Weighted clusters for the spin-1/2 XXZ model on the ruby lattice with centred hexagons, J = (−1, −1, −1), Δ = −2

Spins 1/2 sit on the infinite ruby lattice with centred hexagons. Its 2D cell has seven sites (A, B1 to B6), and B5(0,1) is B5 shifted by (0,1) cells. Each cell's 18 bonds form three symmetry classes:
class 1, J₁ = −1: B1–B2, B1–B3, B2–B3, B4–B5, B4–B6, B5–B6 (making triangles)
class 2, J₂ = −1: B1–B4, B1–B5(0,1), B2–B4(1,0), B2–B6(0,1), B3–B5(1,0), B3–B6 (making hexagons)
class 3, J₃ = −1: A–B1, A–B2(−1,0), A–B3(−1,1), A–B4, A–B5(0,1), A–B6(−1,1) (spokes, making six-arm stars)
H = Σ J (SˣᵢSˣⱼ + SʸᵢSʸⱼ + Δ SᶻᵢSᶻⱼ) counts each bond once, with Δ = −2 and ħ = 1. Bound the ground-state energy per site, e.

Bounds are rounded outwards (lower ones down, upper ones up). Unless stated otherwise, gaps and percentages come from the printed numbers.

Let t₁, t₂, t₃ be the means of ⟨SˣSˣ + SʸSʸ⟩ over each class and z₁, z₂, z₃ those of ⟨SᶻSᶻ⟩ over each class. Then e = −(6/7)t₁ − (6/7)t₂ − (6/7)t₃ + (12/7)z₁ + (12/7)z₂ + (12/7)z₃. One bond splits by its total Sᶻ, with levels −1, 0, 0.5. Term by term, e ≥ −(18/7) × 1 > −2.5715.

Any state bounds e from above. These repeat a unit along the given cell vectors, perhaps with commuting or disjoint gates on top, so that interval arithmetic can evaluate them on the infinite lattice.
optimized unit | repeated by | e ≤
21 unentangled spins | (1,1) (1,−2) | −0.6695
21 spins with 54 commuting gates exp(−iθSᶻSᶻ), one a bond, in local axes | (1,1) (1,−2) | −0.8989
two 14-site clusters | (2,−2) (1,1) | −0.8569
two 14-site clusters joined by four 4-site and four 3-site gates | (2,0) (0,2) | −0.9278

For Anderson's cluster bound, spread one cell's total couplings, −6 for t₁, −6 for t₂, −6 for t₃, 12 for z₁, 12 for z₂ and 12 for z₃, over the matching terms in a cluster, to make an operator W. Averaged over its symmetry copies, ⟨W⟩ = 7e in the ground state, so e ≥ λ/7 for its lowest eigenvalue λ. The weights can be tuned, and other terms added with weights that cancel over equivalent places, since neither changes that average. These are five of 38 clusters tried with tuned weights, each the best trade-off of bound and simplicity in its size range, except IV, picked as a weaker contrast:
I, A with four of its six neighbours and two further sites: A, B1, B4, B5(0,1), B6(−1,1), B2, B3
II, A with its six neighbours and two further sites: A, B1, B4, B5(0,1), B6(−1,1), B2(−1,0), B3(−1,1), B2, B3
III, a triangle with its eight neighbours: A, B1, B4, B2(−1,0), B5(0,1), B3(−1,1), B6(−1,1), B3, B6, B2, B5
IV, a class-1 triangle with its nine neighbours: B1, B2, B3, A, A(1,0), A(1,−1), B4, B6, B4(1,0), B5(1,0), B5(0,1), B6(0,1)
V, a triangle with its eight neighbours and three further sites: A, B1, B4, B3, B6, A(1,−1), B2(−1,0), B5(0,1), B3(−1,1), B6(−1,1), B2, B5, B2(0,−1), B5(1,0)

The table has certified lower bounds on e, with the number of free weights in brackets. The gap is from a row's best bound to the best trial state's energy, relative to that energy's magnitude, 0.9278.
cluster | sites | bonds by class | equal weights | tuned weights | added pair terms | added four-site terms | gap | seconds
I | 7 | 3+2+4 | −1.2491 | −1.0405 (6) | −1.0243 (8) | −1.0228 (11) | 10% | 0.3
II | 9 | 3+6+6 | −1.1144 | −1.0128 (12) | −1.0035 (20) | not run | 8.2% | 0.7
III | 11 | 6+7+6 | −1.0701 | −0.9938 (16) | −0.9904 (36) | not run | 6.7% | 3
IV | 12 | 6+6+9 | −1.1378 | −1.0195 (4) | −1.0143 (6) | not run | 9.3% | 1
V | 14 | 6+9+10 | −1.0633 | −0.9846 (22) | −0.9705 (60) | not run | 4.6% | 40
On V, tuned weights close 58% of the gap from −1.0633 and added pair terms 10%. The 11 sites of III beat the 12 of IV by 0.0239.

Number the sites of II from 1 to 9. Each row's terms share its weight evenly.
for | terms | equal weight | mean in a ground state of that W | tuned weight
t₁ | 2–8, 2–9 | −4 | 0.271 | −7.5
t₁ | 8–9 | −2 | 0.397 | 1.5
t₂ | 2–3, 2–4 | −2 | 0.238 | −6.6
t₂ | 3–6, 4–7 | −2 | 0.322 | 0.2
t₂ | 5–6, 5–7 | −2 | 0.294 | 0.4
t₃ | 1–2 | −1 | 0.212 | −4.3
t₃ | 1–3, 1–4 | −2 | 0.266 | 1.1
t₃ | 1–5 | −1 | 0.262 | −1.5
t₃ | 1–6, 1–7 | −2 | 0.239 | −1.3
z₁ | 2–8, 2–9 | 8 | −0.050 | 8.4
z₁ | 8–9 | 4 | −0.147 | 3.6
z₂ | 2–3, 2–4 | 4 | −0.072 | 9.3
z₂ | 3–6, 4–7 | 4 | −0.126 | 2
z₂ | 5–6, 5–7 | 4 | −0.117 | 0.7
z₃ | 1–2 | 2 | −0.026 | 4
z₃ | 1–3, 1–4 | 4 | −0.057 | 6.1
z₃ | 1–5 | 2 | −0.056 | −0.3
z₃ | 1–6, 1–7 | 4 | −0.022 | 2.2
Equal weights let z₁ be −0.147 on 8–9 but −0.050 on the equivalent 2–8. Tuning gives these two terms the weights 3.6 and 4.2, and both means become −0.068 in a mixture of the tuned W's lowest states. For total Sᶻ = 1/2, 3/2, 5/2, 7/2, 9/2, W's lowest levels are −7.0925, −6.8333, −6.3687, −3.8353, 9.0000. With these rounded weights, interval Cholesky factorization proves W ≥ −7.0925, so e ≥ −1.0133. The table's −1.0128 comes from a separate certificate, with the weights tuned to seven decimals.

That optimum still tells apart operators that the lattice makes equivalent. Added terms equalize the sets (a), (b) and (c) in turn, each the best of up to four tried, using seven of the eight further free weights.
set | added terms | mean just before its turn | weight
(a) | SˣSˣ + SʸSʸ on 2–5 | 0.158 | −0.937
(a) | SˣSˣ + SʸSʸ on 3–7, 4–6 | 0.201 | 0.937
(b) | SˣSˣ + SʸSʸ on 2–6, 2–7 | 0.168 | −3.233
(b) | SˣSˣ + SʸSʸ on 3–4 | 0.182 | 1.524
(b) | SˣSˣ + SʸSʸ on 3–5, 4–5 | 0.195 | 1.331
(b) | SˣSˣ + SʸSʸ on 6–7 | 0.190 | 0.378
(c) | Sᶻ₂Sᶻ₆, Sᶻ₂Sᶻ₇ | 0.040 | −1.949
(c) | Sᶻ₃Sᶻ₄ | 0.057 | 1.733
(c) | Sᶻ₃Sᶻ₅, Sᶻ₄Sᶻ₅ | 0.040 | 0.083
(c) | Sᶻ₆Sᶻ₇ | 0.044 | 0.133
The 18 earlier weights are now −7.496, 1.496, −6.997, 0.682, 0.315, −3.109, −0.453, −1.361, −1.077, 8.397, 3.603, 11.239, 0.417, 0.344, 5.967, 5.117, −0.219, 1.135. With this rounding, W ≥ −7.0261, so e ≥ −1.0038, a gain of 0.0095. With unrounded weights, the three steps bring 35%, 34% and 31% of the gain. The table's −1.0035 comes from a separate certificate, with all 20 free weights tuned to seven decimals.

The best lower bound is the table's entry for V with added pair terms, whose certificate isn't printed. So −0.9705 ≤ e ≤ −0.9278, which is 0.2583 to 0.3010 below the unentangled state's −0.6695. Diagonalizing 14 sites with periods (1,0) (1,−2) gives an uncertified −0.9693.
uncertified mean | optimum of cluster V | best trial state | difference × coefficient in e
t₁ | 0.2398 | 0.2383 | 0.0013
t₂ | 0.2561 | 0.2537 | 0.0021
t₃ | 0.2488 | 0.2469 | 0.0016
z₁ | −0.0644 | −0.0575 | 0.0118
z₂ | −0.0858 | −0.0719 | 0.0238
z₃ | −0.0436 | −0.0424 | 0.0021
The last column adds up to 0.0427, which is cluster V's gap.

Retuning cluster III, without added terms, at other values of Δ gives these bounds, beside some of its uncertified means:
Δ | e ≥ | z₁ | z₂ | z₃
−3.5 | −1.2860 | −0.08 | −0.14 | −0.04
−3 | −1.1817 | −0.07 | −0.12 | −0.04
−2.5 | −1.0839 | −0.07 | −0.11 | −0.04
−1.5 | −0.9128 | −0.06 | −0.07 | −0.04
−1 | −0.8409 | −0.06 | −0.06 | −0.04
0 | −0.7235 | −0.04 | −0.04 | −0.03
Used as a trial state at another Δ, the original ground state has energy e + (−(6/7)z₁ − (6/7)z₂ − (6/7)z₃)(Δ + 2), which can't be below that row's bound. Since e ≤ −0.9278, Δ = 0 gives (6/7)z₁ + (6/7)z₂ + (6/7)z₃ ≤ (−0.7235 + 0.9278)/(−2) ≤ −0.102 and Δ = −3.5 gives (6/7)z₁ + (6/7)z₂ + (6/7)z₃ ≥ (−1.2860 + 0.9278)/1.5 ≥ −0.239.